Anticommutation bounds for Ising bonds with mixed axes in a field on a 12-site fragment of the kagome lattice

With Pauli matrices X, Y, Z on 12 sites, H is the sum of
2XᵢXⱼ on i–j = 1–2, 1–3, 2–3, 4–8, 4–9, 5–6, 5–10, 6–10, 7–11, 8–9, 8–11, 11–12
3ZᵢZⱼ on i–j = 3–6, 3–7, 6–7, 7–8
−Zᵢ on every site
Bound its lowest eigenvalue E₀.

Bounds, including those on the stars' eigenvalues, are rounded outwards (lower ones down, upper ones up). Percentages come from the printed bounds.

The 28 terms alone give E₀ ≥ −12×2 − 4×3 − 12×1 = −48. If strings P anticommute in pairs, (Σ cP)² = Σ c². Split H into such groups, and add up their minima:
  2X₁X₂ − Z₂ ≥ −√5
  2X₁X₃ + 3Z₃Z₆ ≥ −√13
  2X₂X₃ + 3Z₃Z₇ ≥ −√13
  2X₄X₈ − Z₄ ≥ −√5
  2X₄X₉ − Z₉ ≥ −√5
  2X₅X₆ − Z₅ ≥ −√5
  2X₅X₁₀ − Z₁₀ ≥ −√5
  2X₆X₁₀ − Z₆ ≥ −√5
  2X₇X₁₁ + 3Z₆Z₇ ≥ −√13
  2X₈X₉ + 3Z₇Z₈ ≥ −√13
  2X₈X₁₁ − Z₁₁ ≥ −√5
  2X₁₁X₁₂ − Z₁₂ ≥ −√5
  the 4 terms left, one by one, ≥ −4
So E₀ ≥ −8×√5 − 4×√13 − 4×1 ≥ −36.311.

Halving some terms between two groups does better:
  X₁X₂ − Z₁ ≥ −√2
  X₁X₂ − Z₂ ≥ −√2
  X₁X₃ + 1.5Z₃Z₇ ≥ −√3.25
  X₁X₃ − Z₃ ≥ −√2
  2X₂X₃ + 3Z₃Z₆ ≥ −√13
  X₄X₈ − Z₄ ≥ −√2
  X₄X₈ − Z₈ ≥ −√2
  2X₄X₉ − Z₉ ≥ −√5
  2X₅X₆ + 1.5Z₆Z₇ ≥ −2.5
  X₅X₁₀ − Z₅ ≥ −√2
  X₅X₁₀ − Z₁₀ ≥ −√2
  X₆X₁₀ + 1.5Z₆Z₇ ≥ −√3.25
  X₆X₁₀ − Z₆ ≥ −√2
  X₇X₁₁ + 1.5Z₃Z₇ ≥ −√3.25
  X₇X₁₁ − Z₇ ≥ −√2
  2X₈X₉ + 1.5Z₇Z₈ ≥ −2.5
  2X₈X₁₁ + 1.5Z₇Z₈ ≥ −2.5
  X₁₁X₁₂ − Z₁₁ ≥ −√2
  X₁₁X₁₂ − Z₁₂ ≥ −√2
So E₀ ≥ −11×√2 − 3×√3.25 − √13 − √5 − 3×2.5 ≥ −34.307.

Or split H into stars, each with the field on a site and half of each of its bonds. Their lowest eigenvalues are at least −2.237 for {1,2,4,5,9,10}, −4.473 for {3,6}, −5.591 for {7}, −3.906 for {8}, −3.163 for {11} and −1.415 for {12}, so E₀ ≥ −36.443.

From above, take a stabilizer state with Z₁ = Z₂ = Z₃ = Z₆ = Z₈ = +1 and X₄X₉ = X₅X₁₀ = X₁₁X₁₂ = Z₃Z₇ = −1. Then Z₆Z₇ = Z₃Z₇·Z₃·Z₆ = −1, Z₇Z₈ = Z₃Z₇·Z₃·Z₈ = −1, Z₃Z₆ = Z₃·Z₆ = +1 (frustrated) and Z₇ = Z₃Z₇·Z₃ = −1 (frustrated). The other 15 terms average 0, as each anticommutes with one of these (X₁X₂ with Z₁, X₁X₃ with Z₁, X₂X₃ with Z₂, X₄X₈ with Z₈, X₅X₆ with Z₆, X₆X₁₀ with Z₆, X₇X₁₁ with Z₃Z₇, X₈X₉ with Z₈, …). So E₀ ≤ −3×3 − 3×2 − 5×1 + 1 + 3 = −16.

A Lanczos vector on 4096 states certifies E₀ ≤ −21.22223. Relative to that upper bound, the groups are 62% off, the stars 72% and the stabilizer state 25%. A moment bound minimizes ⟨H⟩ requiring only ⟨O†O⟩ ≥ 0, for O in the span of 1 and:
  the 36 single Paulis (59 moments after symmetry): E₀ ≥ −25.619, 21% off
  the 28 terms, knowing only which anticommute (Lovász): E₀ ≥ −34.084, 61% off
  the terms, with their true products (139 moments): E₀ ≥ −22.789, 7.4% off
  + all strings on a site or bond (588 moments, 0.5 s): E₀ ≥ −21.269, 0.22% off
  + products of touching terms (691 moments, 0.5 s): E₀ ≥ −21.235, 0.060% off
  + products of any two terms (2935 moments, 36 s): E₀ ≥ −21.22225, <0.001% off

Uncertified means of each type of term:
term | Lovász | last relaxation | a ground state
XX | −0.710 | −0.345 | −0.345
ZZ | −0.732 | −0.431 | −0.431
Z | 0.688 | 0.647 | 0.647